Two-sided bounds on the π ionization energies of pterin

Pterin, C₆H₅N₅O, has the SMILES Nc1nc2nccnc2c(=O)[nH]1, whose order numbers its heavy atoms. It is held planar, with these (y, z) in Å: N1 (−0.97, −3.06), C2 (−0.46, −1.80), N3 (−1.27, −0.78), C4 (−0.70, 0.47), N5 (−1.55, 1.52), C6 (−1.00, 2.73), C7 (0.39, 2.94), N8 (1.24, 1.92), C9 (0.70, 0.69), C10 (1.62, −0.47), O11 (2.84, −0.46), N12 (0.92, −1.69), H on N1 (−1.98, −3.14), H on N1 (−0.40, −3.89). The other hydrogens lie on the outer bisectors, with C–H = 1.09 Å and N–H = 1.01 Å. Ĥ is the Coulomb Hamiltonian of 8 of its 14 valence π electrons (76 electrons in all are frozen) in 8 orbitals: π₄² π₅² π₆² π₇² of Hartree–Fock (RHF) in 6-31G, and the lowest 4 of the 5 virtual π combinations closest to the STO-3G space. Its rounded integrals define a finite-basis problem, not the continuum one. Energies are in eV, with totals counted from E(RHF) = −576.974 Eh. The Fock levels are π₄ −12.66 (27% on N1), π₅ −12.06 (42% on N12), π₆ −11.50 (27% on C6), π₇ −8.94 (23% on N3), π₈ 3.34 (24% on N8), π₉ 4.13 (28% on C4), π₁₀ 6.49 (25% on C10) and π₁₁ 8.15. Percentages are uncertified weights of orbitals on atoms and, below, of vectors in excitations i → a of the RHF determinant (only the largest are listed).

ψ is the lowest of 1764 ¹A′ states (in Cs). Bound the vertical ionization energies I₁ ≤ I₂ ≤ …, counted within each symmetry, to ²A″ states of C₆H₅N₅O⁺ in the same orbitals, with trial spaces of up to n + 1 holes and n particles (1h, 2h1p, …) and sharp floors under higher levels. Bounds are rounded outwards. Widths are taken from the printed bounds; other table entries, intermediate steps and diagnostics use unrounded values.

As exceptions, the intervals for I + ε and comparisons between bounds come from the printed numbers. In the tables, the Ritz value θ₁ is an upper bound, and so is rounded up.

A converged Temple bound fixes ψ's energy at −1.4983. Counted from there, Ritz values θ_j are upper bounds on I_j. Let W be the Gram matrix of their residuals, with W₁₁ = σ₁². Let β_m be level m + 1, rounded down after an untimed diagonalization and proved by a Cholesky factorization, so that I_(m+1) ≥ β_m. If θ_m < β_m, the eigenvalues of the m×m matrix θ_j δ_jk − W_jk/√((β_m − θ_j)(β_m − θ_k)) are lower bounds on I₁ to I_m (Lehmann; Temple for m = 1).

²A″ has 2352 states, beginning with 90% π₇ hole, 55% π₆ hole, 57% π₅ hole and 81% π₄ hole, and β₁ = 11.33, β₂ = 11.55 and β₃ = 12.48. The bare π₇ hole has θ = 8.942 + 1.498, and 24% of its variance is from 2h1p terms; its largest part is 6.7% π₆² π₇ → π₈². At 4h3p, θ₁ = 8.878, θ₂ = 11.364, W₁₁ = 1.023, W₂₂ = 1.329 and |W₁₂| = 0.1255. Temple gives I₁ ≥ 8.878 − 1.023/(11.33 − 8.878) ≈ 8.46. For m = 2 the diagonal is 8.878 − 1.023/2.672 = 8.50 and 11.364 − 1.329/0.186 = 4.22, and the coupling 0.1255/√(2.672×0.186) = 0.178, so I₁ ≥ 4.21 and I₂ ≥ 8.50.
space | size | ms | θ₁ | σ₁ | I₁ ≥ (m = 1) | I₁ ≥ (m = 2) | I₁ ≥ (m = 3) | I₂ without β₁ | I₃ without β₂
1h | 4 | 11 | 10.45 | 5.46 | −23.12 | – | – | ≤ 13.01 | ≤ 13.56
2h1p | 68 | 7 | 9.88 | 4.72 | −5.41 | – | – | ≤ 12.42 | ≤ 12.79
3h2p | 412 | 15 | 8.94 | 1.68 | 7.75 | −20.43 | 6.26 | [7.99, 11.45] | [9.05, 11.67]
4h3p | 1176 | 160 | 8.88 | 1.01 | 8.46 | 4.21 | 8.59 | [9.66, 11.37] | [10.41, 11.59]
5h4p | 1940 | 640 | 8.855 | 0.218 | 8.835 | 8.836 | 8.841 | [11.257, 11.333] | [11.483, 11.554]
6h5p | 2284 | 1000 | 8.8539 | 0.0832 | 8.8510 | 8.8512 | 8.8519 | [11.318, 11.331] | [11.534, 11.553]
At 6h5p, m = 3 is 1.4 times as tight as Temple. At 3h2p, m = 2 is 25 times looser than Temple.

The best bounds, including those from β, compare with Koopmans' theorem (ε is the Fock level, as rounded) as follows, for the distinct tabulated levels enclosed to within 2 eV:
state | largest part | I | width/I | Koopmans' −ε | I + ε
1 ²A″ | 90% π₇ hole | [8.8519, 8.8539] | 0.023% | 8.94 | [−0.0881, −0.0861]
2 ²A″ | 55% π₆ hole | [11.33, 11.331] | 0.0088% | 11.50 | [−0.170, −0.169]
3 ²A″ | 57% π₅ hole | [11.55, 11.553] | 0.026% | 12.06 | [−0.510, −0.507]